Ground-state bootstrap of a double well coupled to two harmonic modes

On the whole of ℝ³, with ħ = 1, H = ½(p_x² + p_y² + p_z²) + V and
  V = 0.5(x² − 3)² + (y − x/2)² + 0.5(z − y)².
Bound the ground energy E₀ on both sides.

Bounds, including derived ones, are rounded outwards (lower ones down, upper ones up). Widths, growth factors and percentages come from the printed numbers, and keep two significant digits.

Expanded, V = 0.5x⁴ − 2.75x² − xy + 1.5y² − yz + 0.5z² + 4.5. The ground state is invariant under (x, y, z) → (−x, −y, −z). The partial derivatives of V are
  V_x = 2x³ − 5.5x − y
  V_y = −x + 3y − z
  V_z = −y + z
Stationarity, ⟨[H, O]⟩ = 0, gives
  O = xp_x: ⟨p_x²⟩ = 2⟨x⁴⟩ − 5.5⟨x²⟩ − ⟨xy⟩
  O = yp_y: ⟨p_y²⟩ = −⟨xy⟩ + 3⟨y²⟩ − ⟨yz⟩
  O = zp_z: ⟨p_z²⟩ = −⟨yz⟩ + ⟨z²⟩
  O = xp_y − yp_x: −2⟨x³y⟩ − ⟨x²⟩ + 8.5⟨xy⟩ − ⟨xz⟩ + ⟨y²⟩ = 0
  O = xp_z − zp_x: −2⟨x³z⟩ − ⟨xy⟩ + 6.5⟨xz⟩ + ⟨yz⟩ = 0
So E₀ = ⟨ε⟩, with ε = 1.5x⁴ − 5.5x² − 2xy + 3y² − 2yz + z² + 4.5.

Every state has ⟨O†O⟩ ≥ 0, and the ground state also has ⟨O†[H, O]⟩ ≥ 0, as O cannot lower its energy. For O = ∂_x + W, with a polynomial W, these are ⟨P⟩ ≥ 0 and ⟨N⟩ ≥ 0, where
  P = xV_x + W² − W_x, N = ½V_xx − 2WV_x + 0.5|∇W|², and likewise in the other variables.

From below:
  O = ∂_x + 0.4x − 0.5y − 0.2z: P₁ = 2x⁴ − 5.34x² − 1.4xy − 0.16xz + 0.25y² + 0.2yz + 0.04z² − 0.4
  O = ∂_y − 0.5x + 1.5y − 0.4z: P₂ = 0.25x² − 2.5xy + 0.4xz + 5.25y² − 2.2yz + 0.16z² − 1.5
  O = ∂_z − 0.2x − 0.4y + 0.8z: P₃ = 0.04x² + 0.16xy − 0.32xz + 0.16y² − 1.64yz + 1.64z² − 0.8
  ε − 0.5P₁ − 0.5P₂ − 0.5P₃ = 0.5x⁴ − 2.975x² − 0.13xy + 0.04xz + 0.17y² − 0.18yz + 0.08z² + 5.85
This equals 1.3 + Σ vᵀGv, where the positive pivots of G's Gaussian elimination show that it is a sum of squares:
  v = (x², 1), G = [0.5, −1.5045; −1.5045, 4.55], pivots ≈ 0.50, 0.023
  v = (z, y, x), G = [0.08, −0.09, 0.02; −0.09, 0.17, −0.065; 0.02, −0.065, 0.034], pivots ≈ 0.080, 0.069, 0.0027
Hence E₀ ≥ 1.3.

From above:
  O = ∂_x + 1.06x − 0.54y − 0.256z − 0.066x³: P₄ = 0.004356x⁶ + 1.86008x⁴ + 0.07128x³y + 0.033792x³z − 4.1784x² − 2.1448xy − 0.54272xz + 0.2916y² + 0.27648yz + 0.065536z² − 1.06
  O = ∂_x + 0.803x − 0.197y + 0.056z + 0.021x³: N₅ = −0.084x⁶ − 2.9790155x⁴ + 0.83x³y − 0.224x³z + 11.883589x² − 0.561xy + 0.616xz − 0.394y² + 0.112yz − 2.406623
  O = ∂_y + 0.742x + 1.67y − 0.451z − 0.406x³: P₆ = 0.164836x⁶ − 0.602504x⁴ − 1.35604x³y + 0.366212x³z + 0.550564x² + 1.47828xy − 0.669284xz + 5.7889y² − 2.50634yz + 0.203401z² − 1.67
  O = ∂_y − 0.223x + 1.68y − 0.346z + 0.008x³: N₇ = 0.016288x⁴ − 0.048x³y + 0.016x³z − 0.451352x² + 4.698xy − 1.138xz − 10.08y² + 5.436yz − 0.692z² + 2.9959225
  O = ∂_z − 0.856x − 0.452y + 0.931z + 0.19x³: P₈ = 0.0361x⁶ − 0.32528x⁴ − 0.17176x³y + 0.35378x³z + 0.732736x² + 0.773824xy − 1.593872xz + 0.204304y² − 1.841624yz + 1.866761z² − 0.931
  O = ∂_z + 0.067x − 0.346y + 0.936z − 0.003x³: N₉ = 0.0000405x⁴ − 0.006x³y + 0.006x³z − 0.000603x² + 0.134xy − 0.134xz − 0.692y² + 2.564yz − 1.872z² + 1.0001505
  −ε − 0.013P₄ − 0.46N₅ − 0.18P₆ − 0.55N₇ − 0.002P₈ − 0.82N₉ = 0.008840692x⁶ − 0.05372424x⁴ − 0.10697592x³y + 0.022254984x³z + 0.236039328x² − 0.675475648xy + 0.583134224xz + 2.246478592y² − 2.692569792yz + 0.87444233z² − 5.544592205
This equals −5.544592205 + vᵀGv:
  v = (x³, z, y, x), G = [0.008840692, 0.011127492, −0.05348796, −0.02686212; 0.011127492, 0.87444233, −1.346284896, 0.291567112; −0.05348796, −1.346284896, 2.246478592, −0.337737824; −0.02686212, 0.291567112, −0.337737824, 0.236039328], pivots ≈ 0.0088, 0.86, 0.022, 0.019
Hence E₀ ≤ 5.544592205.

Give weight 1 to x and weight 2 to y, z and each momentum. Both conditions, for all O up to a total weight, and stationarity, for products of two such O, form a semidefinite program in the moments. Its least and greatest ⟨H⟩ bound E₀, and its duals are checked exactly. The width between the bounds is relative to the zero-point energy, E₀ − min V ≈ 2.97.

constraints | free moments | lower | upper | width | seconds
⟨V⟩ with position moments only | 7 | 0 | none | — | 0.02
weight 2, without ⟨O†[H, O]⟩ ≥ 0 | 6 | 1.44 | none | — | 0.02
weight 2 (8 operators) | 6 | 1.44 | 4.52 | 1.0 | 0.05
weight 3 (14 operators) | 15 | 2.78 | 4.52 | 0.59 | 0.08
weight 4 (35 operators) | 31 | 2.9647 | 2.983 | 0.0062 | 0.4
weight 5 (56 operators) | 69 | 2.96719 | 2.9723 | 0.0017 | 2
weight 6 (112 operators) | 107 | 2.96735294 | 2.96735321 | 9.1×10⁻⁸ | 22

Trial states give E₀ ≤ 3.045 (Hartree product) and E₀ ≤ 2.9673556 (34 oscillator states a variable). The bootstrap's upper bound passes the first at weight 4.

With constraints left out at weight 5, each bound's distance from the opposite end of the best interval, [2.96735294, 2.96735321], grows by the factor in brackets:

restriction | lower | upper
momenta appear in no product | 2.75 (×1300) | 4.32 (×270)
no product of two momenta | 2.9633 (×25) | 3.09 (×25)
no O above weight 2 mixes three variables | 2.96708 (×1.7) | 2.9725 (×1.0)
⟨O†[H, O]⟩ ≥ 0 only to weight 4, stationarity kept | 2.9647 (×16) | 2.983 (×3.2)
⟨O†O⟩ only to weight 4 | 2.96691 (×2.7) | 2.9725 (×1.0)

The same constraints bound other means. The further columns are uncertified.

mean of | certified at weight 5 | a loose optimum at weight 2, without ⟨O†[H, O]⟩ ≥ 0 | Hartree product state
x² | [2.658, 2.676] | 3.010 | 2.68
y² | [0.950, 0.962] | 0.95 | 0.92
z² | [1.213, 1.229] | 1.17 | 1.13
xy | [1.263, 1.279] | 1.33 | 1.26
yz | [0.754, 0.768] | 0.73 | 0.63
xz | [1.246, 1.268] | 1.25 | 1.26
x⁴ | [8.707, 8.780] | 9.061 | 8.79
p_x² | [1.527, 1.564] | 0.23 | 1.57

The loose optimum has ⟨x⁴⟩/⟨x²⟩² = 1.00, as if |x| took a single value, while the true ratio is in [1.215, 1.243]. The covariance of x and y is in [1.263, 1.279], so they are correlated. A Gaussian with variances 0.15, 0.29 and 0.5, centred at (1.6, 0.8, 0.8), gives E₀ ≤ 3.070, above the best upper bound by 3.5% of the zero-point energy.